An electron and a repulsive charge in a 60° sector with a Neumann wall: local-energy bounds

In effective atomic units, H = −½∇² + 1/r acts in the 2D continuum region r < 10, 0 < φ < π/3, with ∂ψ/∂r = 0 at r = 10 and ψ = 0 on the flat part of the boundary. Bound E, the lowest level with the angular factor sin 3φ, from both sides. Levels are counted within that sector.

Bounds, including intermediate ones, are rounded outwards (lower ones down, upper ones up). Gaps and shortfalls come from the printed numbers.

Since 1/r ≥ 0.1, and the lowest level without it is at least 0.08824, E ≥ 0.1882.

The angular factor is an eigenfunction of the angular Laplacian with eigenvalue −9. Put r = 10x and write the radial function as r³ f(x). On 0 < x < 1,
  Hf = [−x f″ − 7f′ + 20f]/(200x).
The boundary condition is f′(1) = −3f(1). If f > 0 inside, E lies between the extremes of the local energy e = Hf/f (Barta). For e to stay finite, f needs f′(0) = (20/7)f(0) (the cusp).

For f = a₀ + a₁x + a₂x² that means 20a₀ − 7a₁ = 0 and 3a₀ + 4a₁ + 5a₂ = 0, so f = 35 + 100x − 101x². Then e = (904 − 505x)/(1750 + 5000x − 5050x²), which is least near x = 0.75 and greatest at x = 0, so 0.197 ≤ E ≤ 452/875.

Degree 4 allows:
  f = 7 + 20x + 5x² − 35x³ + 12x⁴,
  f′ = 20 + 10x − 105x² + 48x³,
  f″ = 10 − 210x + 144x²,
  200x·Hf = 320x + 1045x² − 1180x³ + 240x⁴,
  e = (64 + 209x − 236x² + 48x³)/(280 + 800x + 200x² − 1400x³ + 480x⁴).
Expand both polynomials in x^j(1 − x)^(4 − j):
j | numerator | denominator | ratio
0 | 64 | 280 | 0.2286
1 | 465 | 1920 | 0.2422
2 | 775 | 4280 | 0.1811
3 | 459 | 2520 | 0.1821
4 | 85 | 360 | 0.2361
The denominators are positive, so f has no other zero and e is a weighted mean of the ratios. Rows 2 and 1, rounded outwards, prove 0.1810 ≤ E ≤ 0.2422. Subdivision sharpens that to 0.1934 ≤ E ≤ 0.2362, with e least near x = 0.65.

Degree 8 does better:
  f = 105 + 300x + 100x² − 392x³ − 285x⁴ + 105x⁵ + 445x⁶ − 314x⁷ + 57x⁸,
  f′ = 300 + 200x − 1176x² − 1140x³ + 525x⁴ + 2670x⁵ − 2198x⁶ + 456x⁷,
  f″ = 200 − 2352x − 3420x² + 2100x³ + 13350x⁴ − 13188x⁵ + 3192x⁶,
  200x·Hf = 4400x + 12584x² + 3560x³ − 11475x⁴ − 29940x⁵ + 37474x⁶ − 12664x⁷ + 1140x⁸,
  e = (4400 + 12584x + 3560x² − 11475x³ − 29940x⁴ + 37474x⁵ − 12664x⁶ + 1140x⁷)/(21000 + 60000x + 20000x² − 78400x³ − 57000x⁴ + 21000x⁵ + 89000x⁶ − 62800x⁷ + 11400x⁸).
Expand both polynomials in x^j(1 − x)^(8 − j):
j | numerator | denominator | ratio
0 | 4400 | 21000 | 0.20952
1 | 47784 | 228000 | 0.20958
2 | 214848 | 1028000 | 0.20900
3 | 520549 | 2477600 | 0.21010
4 | 714525 | 3421000 | 0.20886
5 | 561004 | 2685000 | 0.20894
6 | 246232 | 1174000 | 0.20974
7 | 55747 | 266200 | 0.20942
8 | 5079 | 24200 | 0.20988
Rows 4 and 3, rounded outwards, prove 0.20886 ≤ E ≤ 0.21011. Subdivision sharpens that to 0.20926 ≤ E ≤ 0.20988, with e least near x = 0.57.

The next level in the sector is Δ ≈ 0.283 higher. Polynomials fitted to flatten e about a numerical solution's energy, checked exactly, give:
degree | lower | upper | gap/Δ | seconds
4 | 0.196 | 0.224 | 0.099 | 0.006
6 | 0.2088 | 0.2103 | 0.0053 | 0.01
8 | 0.209543 | 0.209586 | 1.5e-4 | 0.02
10 | 0.20956421 | 0.20956511 | 3.2e-6 | 0.02
13 | 0.20956465781 | 0.20956465860 | 2.8e-9 | 0.03

At E ≈ 0.20956 the eigenfunction's series begins 1 + 2.86x + 0.952x² − 3.73x³ − 2.86x⁴ + 1.80x⁵, and f/105 begins 1 + 2.86x + 0.952x² − 3.73x³ − 2.71x⁴ + x⁵. The printed f of degree 8 has ⟨r⟩ ≈ 8.540, against 8.539 for the eigenfunction (both uncertified). Its bounds are 0.0022 Δ apart, while its mean energy is only 2.5e-7 Δ above E (from unrounded values). The comparison bound falls short of the best upper bound by 0.075 Δ (potential's minimum).

Local-energy bounds on the same level as the outer wall moves:
outer wall's r | lower | upper
7 | 0.35415 | 0.35416
9 | 0.24393 | 0.24394
10 | 0.20956 | 0.20957
13 | 0.14517 | 0.14518